Ground-state bootstrap of a soft mode with two components

On the whole of ℝ², with ħ = 1, H = ½(p_x² + p_y²) + V and
  V = −0.5(x² + y²) − 0.1(x² + y²)² + 0.5x²y² + 0.25(x² + y²)³ − 0.5(x³ − 3xy²).
Bound the ground energy E₀ on both sides.

Bounds, including derived ones, are rounded outwards (lower ones down, upper ones up). Widths and growth factors come from the printed numbers, and keep two significant digits.

Expanded, V = 0.25x⁶ + 0.75x⁴y² + 0.75x²y⁴ + 0.25y⁶ − 0.1x⁴ + 0.3x²y² − 0.1y⁴ − 0.5x³ + 1.5xy² − 0.5x² − 0.5y². The ground state is invariant under y → −y. The partial derivatives of V are
  V_x = 1.5x⁵ + 3x³y² + 1.5xy⁴ − 0.4x³ + 0.6xy² − 1.5x² + 1.5y² − x
  V_y = 1.5x⁴y + 3x²y³ + 1.5y⁵ + 0.6x²y − 0.4y³ + 3xy − y
Stationarity, ⟨[H, O]⟩ = 0, gives
  O = xp_x: ⟨p_x²⟩ = 1.5⟨x⁶⟩ + 3⟨x⁴y²⟩ + 1.5⟨x²y⁴⟩ − 0.4⟨x⁴⟩ + 0.6⟨x²y²⟩ − 1.5⟨x³⟩ + 1.5⟨xy²⟩ − ⟨x²⟩
  O = yp_y: ⟨p_y²⟩ = 1.5⟨x⁴y²⟩ + 3⟨x²y⁴⟩ + 1.5⟨y⁶⟩ + 0.6⟨x²y²⟩ − 0.4⟨y⁴⟩ + 3⟨xy²⟩ − ⟨y²⟩
  O = p_x: 1.5⟨x⁵⟩ + 3⟨x³y²⟩ + 1.5⟨xy⁴⟩ − 0.4⟨x³⟩ + 0.6⟨xy²⟩ − 1.5⟨x²⟩ + 1.5⟨y²⟩ − ⟨x⟩ = 0
So E₀ = ⟨ε⟩, with ε = x⁶ + 3x⁴y² + 3x²y⁴ + y⁶ − 0.3x⁴ + 0.9x²y² − 0.3y⁴ − 1.25x³ + 3.75xy² − x² − y².

Every state has ⟨O†O⟩ ≥ 0, and the ground state also has ⟨O†[H, O]⟩ ≥ 0, as O cannot lower its energy. For O = ∂_x + W, with a polynomial W, these are ⟨P⟩ ≥ 0 and ⟨N⟩ ≥ 0, where
  P = xV_x + W² − W_x, N = ½V_xx − 2WV_x + 0.5|∇W|², and likewise in the other variables.

From below:
  O = ∂_x + 0.5x − 0.3x² + 0.3y² + 0.5x³ + 0.6xy²: P₁ = 1.75x⁶ + 3.6x⁴y² + 1.86x²y⁴ − 0.3x⁵ − 0.06x³y² + 0.36xy⁴ + 0.19x⁴ + 1.02x²y² + 0.09y⁴ − 1.8x³ + 1.8xy² − 2.25x² − 0.6y² + 0.6x − 0.5
  O = ∂_y + 0.5y + 0.7xy + 0.6x²y + 0.5y³: P₂ = 1.86x⁴y² + 3.6x²y⁴ + 1.75y⁶ + 0.84x³y² + 0.7xy⁴ + 1.69x²y² + 0.1y⁴ + 3.7xy² − 0.6x² − 2.25y² − 0.7x − 0.5
  ε − 0.5P₁ − 0.5P₂ = 0.125x⁶ + 0.27x⁴y² + 0.27x²y⁴ + 0.125y⁶ + 0.15x⁵ − 0.39x³y² − 0.53xy⁴ − 0.395x⁴ − 0.455x²y² − 0.395y⁴ − 0.35x³ + xy² + 0.425x² + 0.425y² + 0.05x + 0.5
This equals 0.475 + Σ vᵀGv, where the positive pivots of G's Gaussian elimination show that it is a sum of squares:
  v = (xy², x³, y², x², x, 1), G = [0.07366, 0.0679, −0.0673, 0.04757, −0.1499, 0.00598; 0.0679, 0.125, −0.05547, 0.075, −0.2314, −0.01757; −0.0673, −0.05547, 0.063, −0.03965, 0.12572, −0.00905; 0.04757, 0.075, −0.03965, 0.0678, −0.15743, −0.01735; −0.1499, −0.2314, 0.12572, −0.15743, 0.4597, 0.025; 0.00598, −0.01757, −0.00905, −0.01735, 0.025, 0.025], pivots ≈ 0.074, 0.062, 8.2×10⁻⁴, 0.021, 0.0047, 0.0056
  v = (y³, x²y, xy, y), G = [0.125, 0.09817, −0.1977, −0.229; 0.09817, 0.1342, −0.1871, −0.2079; −0.1977, −0.1871, 0.3399, 0.3683; −0.229, −0.2079, 0.3683, 0.4431], pivots ≈ 0.13, 0.057, 0.0095, 2.1×10⁻⁴
Hence E₀ ≥ 0.475.

From above:
  O = ∂_x + 3.1x + 0.1y²: N₃ = −0.3x⁵y² − 0.6x³y⁴ − 0.3xy⁶ − 9.3x⁶ − 18.6x⁴y² − 9.3x²y⁴ + 0.08x³y² − 0.12xy⁴ + 6.23x⁴ + 1.08x²y² + 0.45y⁴ + 9.3x³ − 9.1xy² + 5.6x² + 0.32y² − 1.5x + 4.305
  O = ∂_y + 2.9y − 0.1xy: N₄ = 0.3x⁵y² + 0.6x³y⁴ + 0.3xy⁶ − 8.7x⁴y² − 17.4x²y⁴ − 8.7y⁶ + 0.12x³y² − 0.08xy⁴ + 0.75x⁴ + 1.62x²y² + 6.07y⁴ − 17.6xy² + 0.305x² + 5.205y² + 1.21x + 3.705
  −ε − 0.14N₃ − 0.14N₄ + 0.01V_x = 0.302x⁶ + 0.822x⁴y² + 0.738x²y⁴ + 0.218y⁶ + 0.015x⁵ + 0.002x³y² + 0.043xy⁴ − 0.6772x⁴ − 1.278x²y² − 0.6128y⁴ − 0.056x³ − 0.006xy² + 0.1583x² + 0.2415y² + 0.0306x − 1.1214
This equals −1.47 + Σ vᵀGv:
  v = (xy², x³, y², x², x, 1), G = [0.2562, 0.23125, 0.0215, 0.00199, −0.3466, −0.00252; 0.23125, 0.302, −0.00099, 0.0075, −0.426, −0.0109; 0.0215, −0.00099, 0.1222, 0.1309, −0.00048, −0.1914; 0.00199, 0.0075, 0.1309, 0.1748, −0.0171, −0.2313; −0.3466, −0.426, −0.00048, −0.0171, 0.6209, 0.0153; −0.00252, −0.0109, −0.1914, −0.2313, 0.0153, 0.3486], pivots ≈ 0.26, 0.093, 0.12, 0.024, 0.0088, 0.021
  v = (y³, x²y, y), G = [0.218, 0.2409, −0.3675; 0.2409, 0.3595, −0.4233; −0.3675, −0.4233, 0.6243], pivots ≈ 0.22, 0.093, 0.0016
Hence E₀ ≤ 1.47.

Give weight 1 to x and y and weight 3 to each momentum. Both conditions, for all O up to a total weight, and stationarity, for products of two such O, form a semidefinite program in the moments. Its least and greatest ⟨H⟩ bound E₀, and its duals are checked exactly. The width between the bounds is relative to the zero-point energy, E₀ − min V ≈ 1.73.

constraints | free moments | lower | upper | width | seconds
⟨V⟩ with position moments only | 15 | −1.0501 | none | — | 0.02
weight 3, without ⟨O†[H, O]⟩ ≥ 0 | 14 | 0.51 | none | — | 0.02
weight 3 (12 operators) | 19 | 0.51 | 1.24 | 0.42 | 0.05
weight 4 (21 operators) | 34 | 0.644 | 0.743 | 0.057 | 0.1
weight 5 (33 operators) | 52 | 0.6787 | 0.703 | 0.014 | 0.3
weight 6 (51 operators) | 70 | 0.68309 | 0.68357 | 2.8×10⁻⁴ | 0.8
weight 7 (75 operators) | 97 | 0.68321069 | 0.68321194 | 7.2×10⁻⁷ | 2
weight 8 (105 operators) | 130 | 0.68321110 | 0.68321112 | 1.2×10⁻⁸ | 8

Trial states give E₀ ≤ 0.747 (Hartree product) and E₀ ≤ 0.68321112 (44 oscillator states a variable). The bootstrap's upper bound passes the first at weight 4.

With constraints left out at weight 6, each bound's distance from the opposite end of the best interval, [0.68321110, 0.68321112], grows by the factor in brackets:

restriction | lower | upper
momenta appear in no product | 0.666 (×140) | 1.23 (×1500)
no O above weight 3 mixes variables | 0.673 (×84) | 0.96 (×770)
⟨O†[H, O]⟩ ≥ 0 only to weight 5, stationarity kept | 0.68283 (×3.1) | 0.68408 (×2.4)
⟨O†O⟩ only to weight 5 | 0.68259 (×5.1) | 0.695 (×33)
no O of weight 6 acts on x | 0.6808 (×20) | 0.695 (×33)

The same constraints bound other means. The further columns are uncertified.

mean of | certified at weight 6 | a loose optimum at weight 3, without ⟨O†[H, O]⟩ ≥ 0 | Hartree product state
x | [0.0136, 0.0156] | 0.043 | −0.055
x² | [0.38958, 0.39037] | 0.49 | 0.35
y² | [0.38439, 0.38515] | 0.48 | 0.36
x²y² | [0.12307, 0.12329] | 0.15 | 0.13
x⁴ | [0.39217, 0.39312] | 0.56 | 0.32
p_x² | [0.74318, 0.74400] | 0.75 | 0.77

The covariance of x² and y² is in [−0.02729, −0.02646], so they are anticorrelated. The variance of x is at least 0.389, so the dipole sum rule makes its polarizability at least 4 × 0.389² ≥ 0.605. The harmonic approximation min V + ½Σω, with min V ≈ −1.050 and ω ≈ 2.66, 3.28, gives 1.92, which is provably too high.